Weighted clusters for a compass–Γ-type model on a four-coordinated tetragonal net, K = (−1, −1), Γ = 0.5

Spins 1/2 with Pauli matrices σ = (X, Y, Z) sit on an infinite four-coordinated tetragonal net. Its 3D cell has four sites (A1 to A4), and A2(1,0,0) is A2 shifted by (1,0,0) cells. Each cell's eight bonds form two symmetry classes:
class 1, K₁ = −1: x-bonds A1–A2, A1–A2(1,0,0); y-bonds A3–A4, A3–A4(0,−1,0) (making chains)
class 2, K₂ = −1: z-bonds A1–A3, A1–A3(1,1,0), A2–A4(1,0,1), A2–A4(0,1,1) (making chains)
H = Σ K σᵞᵢσᵞⱼ + Γ Σ (σᵅᵢσᵝⱼ + σᵝᵢσᵅⱼ) counts each bond once, with Γ = 0.5. Here γ is the bond's own axis, and α and β are the other two. Bound the ground-state energy per site, e.

Bounds are rounded outwards (lower ones down, upper ones up). Gaps and percentages come from the printed numbers.

Let k₁, k₂ be the means of ⟨σᵞσᵞ⟩ over each class and g₁, g₂ those of ⟨σᵅσᵝ + σᵝσᵅ⟩ over each class. Then e = −k₁ − k₂ + 0.5 g₁ + 0.5 g₂. A symmetry that permutes the bonds' axes permutes X, Y and Z with them, by a rotation that includes time reversal if the permutation is odd. One bond is diagonal in Bell states, with levels 1, 1, −2, 0. Term by term, e ≥ −2 × 2 = −4.0000.

Any state bounds e from above. These repeat a unit along the given cell vectors, perhaps with commuting or disjoint gates on top, so that interval arithmetic can evaluate them on the infinite lattice.
optimized unit | repeated by | e ≤
four unentangled spins | (1,0,0) (0,1,0) (0,0,1) | −1.5 + 10⁻⁶
four spins with 8 commuting gates exp(−iθSᶻSᶻ), one a bond, in local axes | (1,0,0) (0,1,0) (0,0,1) | −1.8088
one 16-site cluster | (2,−1,0) (1,0,1) (0,2,0) | −1.6912
one 16-site cluster joined by four 4-site gates | (1,1,0) (1,0,1) (1,−2,−1) | −1.8016

For Anderson's cluster bound, spread one cell's total couplings, −4 for k₁, −4 for k₂, 2 for g₁ and 2 for g₂, over the matching terms in a cluster, to make an operator W. Averaged over its symmetry copies, ⟨W⟩ = 4e in the ground state, so e ≥ λ/4 for its lowest eigenvalue λ. The weights can be tuned, and other terms added with weights that cancel over equivalent places, since neither changes that average. These are four of 28 clusters tried with tuned weights, each the best trade-off of bound and simplicity in its size range, except II, picked as a weaker contrast:
I, A1 with its four neighbours: A1, A2, A2(1,0,0), A3, A3(1,1,0)
II, a hexagon: A1, A2, A1(−1,0,0), A3(0,1,0), A4, A3
III, a class-1 bond with its six neighbours: A1, A2, A1(−1,0,0), A2(1,0,0), A3, A4(1,0,1), A3(1,1,0), A4(0,1,1)
IV, A1 with its four neighbours and six further sites: A1, A2, A2(1,0,0), A3, A3(1,1,0), A1(1,0,0), A1(−1,0,0), A4(1,0,1), A4(1,1,1), A4(0,1,1), A4(2,0,1)

The table has certified lower bounds on e, with the number of free weights in brackets. The gap is from a row's best bound to the best trial state's energy, relative to that energy's magnitude, 1.8088.
cluster | sites | bonds by class | equal weights | tuned weights | added pair terms | added four-site terms | gap | seconds
I | 5 | 2+2 | −2.1115 | none free | −2.0765 (6) | none free | 15% | <0.1
II | 6 | 4+2 | −2.5858 | none free | −2.5806 (3) | none free | 43% | <0.1
III | 8 | 3+4 | −2.0764 | −2.0236 (4) | −2.0219 (50) | not run | 12% | 1
IV | 11 | 4+6 | −2.0436 | −1.9757 (6) | not run | not run | 9.2% | 6
On IV, tuned weights close 29% of the gap from −2.0436. The 5 sites of I beat the 6 of II by 0.5041.

Number the sites of IV from 1 to 11. Each row's terms share its weight evenly.
for | terms | equal weight | mean in a ground state of that W | tuned weight
k₁ | 1–2, 1–3 | −2 | 0.460 | −3.4
k₁ | 2–7, 3–6 | −2 | 0.725 | −0.6
k₂ | 1–4, 1–5 | −4/3 | 0.548 | −2
k₂ | 2–8, 3–9 | −4/3 | 0.539 | −1
k₂ | 2–10, 3–11 | −4/3 | 0.539 | −1
g₁ | 1–2, 1–3 | 1 | −0.580 | 1.4
g₁ | 2–7, 3–6 | 1 | −1.178 | 0.6
g₂ | 1–4, 1–5 | 2/3 | −1.167 | 0.8
g₂ | 2–8, 3–9 | 2/3 | −0.825 | 0.6
g₂ | 2–10, 3–11 | 2/3 | −0.825 | 0.6
Equal weights let g₁ be −1.178 on 2–7 but −0.580 on the equivalent 1–2. Tuning gives these two terms the weights 0.30 and 0.70, and both means become −0.787 in a mixture of the tuned W's lowest states. With these rounded weights, interval Cholesky factorization proves W ≥ −7.9043, so e ≥ −1.9761. The table's −1.9757 comes from a separate certificate, with the weights tuned to seven decimals.

The best lower bound is the table's entry for IV with tuned weights, whose certificate isn't printed. So −1.9757 ≤ e ≤ −1.8088, which is 0.3088 to 0.4757 below the unentangled state's −1.5. Diagonalizing 16 sites with periods (2,0,0) (1,0,1) (0,2,0) gives an uncertified −1.8316.
uncertified mean | optimum of cluster IV | best trial state | difference × coefficient in e
k₁ | 0.5884 | 0.8301 | −0.2417
k₂ | 0.5080 | 0.2443 | 0.2637
g₁ | −0.7867 | −0.3722 | 0.2073
g₂ | −0.9717 | −1.0967 | −0.0625
The last column adds up to 0.1668, which differs from cluster IV's gap of 0.1669 owing to rounding.

Retuning cluster III, without added terms, at other values of Γ gives these bounds, beside its uncertified means:
Γ | e ≥ | k₁ | k₂ | g₁ | g₂
−0.1 | −1.3947 | 0.67 | 0.61 | 0.44 | 0.65
0.1 | −1.3947 | 0.67 | 0.61 | −0.44 | −0.65
0.3 | −1.6784 | 0.66 | 0.55 | −0.66 | −0.92
0.7 | −2.4067 | 0.54 | 0.50 | −0.95 | −1.00
0.9 | −2.8007 | 0.51 | 0.50 | −0.99 | −1.00
1.3 | −3.6041 | 0.47 | 0.50 | −1.03 | −1.00
Used as a trial state at another Γ, the original ground state has energy e + (g₁ + g₂)(Γ − 0.5), which can't be below that row's bound. Since e ≤ −1.8088, Γ = 1.3 gives g₁ + g₂ ≥ (−3.6041 + 1.8088)/0.8 ≥ −2.245 and Γ = 0.1 gives g₁ + g₂ ≤ (−1.3947 + 1.8088)/(−0.4) ≤ −1.035.